Ground state of 5 logarithmic charges on the half-line x > −6 beside 2 fixed charges

5 classical unit charges move on the half-line x > −6, with the pair energy −ln|x − x′|. Each also has the energy U(x) = x − 3 ln|x + 6| − 3 ln|x|, from a uniform field, a charge 3 fixed at −6 and a charge 3 fixed at 0. Find the lowest energy E₀, and how many charges lie on each side of 0.

Bounds, including the cost of any other n, are rounded outwards (lower ones down, upper ones up). Gaps come from the printed bounds.

With the order fixed, and the number n of charges left of 0, every term is convex, so the energy lies above its tangent plane and a stationary point is that sector's minimum. Following Stieltjes, let y = Π(x − x_i). The force on x_i from the other mobile charges is y″/(2y′), and must equal U′ = 1 − 3/(x + 6) − 3/x. So (x² + 6x)y″ + (−2x² + 36)y′ vanishes at all 5 zeros of y, and is a multiple of y. The leading power fixes the factor as −10x + λ, with λ still free.

Moving −10xy to the left leaves a tridiagonal eigenvalue problem for λ:
1 ↦ 10x
x ↦ 8x² + 36
x² ↦ 6x³ + 2x² + 84x
x³ ↦ 4x⁴ + 6x³ + 144x²
x⁴ ↦ 2x⁵ + 12x⁴ + 216x³
x⁵ ↦ 20x⁵ + 300x⁴
The leading minors of λ minus this matrix, by the three-term recursion, are
λ
λ² − 360
λ³ − 2λ² − 1032λ + 720
λ⁴ − 8λ³ − 1884λ² + 6912λ + 306720
λ⁵ − 20λ⁴ − 2652λ³ + 31248λ² + 1115424λ − 4302720
λ⁶ − 40λ⁵ − 2852λ⁴ + 89088λ³ + 1620864λ² − 30758400λ − 97977600

The last has 6 real roots. Each gives a y with a different n, as isolating its zeros in interval arithmetic shows, so every sector is covered. Σx and E use the unrounded zeros.
λ | Σx | zeros | n | E, at least
−44.075 | 32.038 | 1.771, 3.483, 5.684, 8.552, 12.547 | 0 | −44.9043
−22.879 | 21.439 | −4.543, 2.391, 4.611, 7.489, 11.491 | 1 | −53.0743
−2.834 | 11.417 | −4.896, −3.689, 3.347, 6.304, 10.351 | 2 | −57.6123
16.613 | 1.694 | −5.091, −4.164, −2.921, 4.835, 9.034 | 3 | −58.806097
36.266 | −8.133 | −5.224, −4.454, −3.476, −2.268, 7.288 | 4 | −56.7164
56.91 | −18.455 | −5.324, −4.664, −3.843, −2.867, −1.755 | 5 | −51.1622
Each sector attains its E, so −58.806097 ≤ E₀ ≤ −58.806096, with n = 3. Any other n costs at least 1.1 more. For n = 3, y ≈ x⁵ − 1.694x⁴ − 76.95x³ − 75.14x² + 1248x + 2704.

Cluster bounds, for comparison. Averaging over all subsets of m charges, E is 20/(m(m − 1)) times the mean energy of a subset in the weaker field tU, with t = (m − 1)/4. The same equation gives a subset's minimum. The last column is the gap per pair, relative to the unit coupling.
m | t | best positions | minimum | factor | lower bound | gap
2 | 1/4 | −4.508, 7.064 | −6.63272 | 10 | −66.328 | 75%
3 | 1/2 | −4.955, −3.138, 7.218 | −18.46799 | 10/3 | −61.560 | 28%
4 | 3/4 | −4.921, −3.495, 4.419, 9.215 | −35.87982 | 5/3 | −59.800 | 9.9%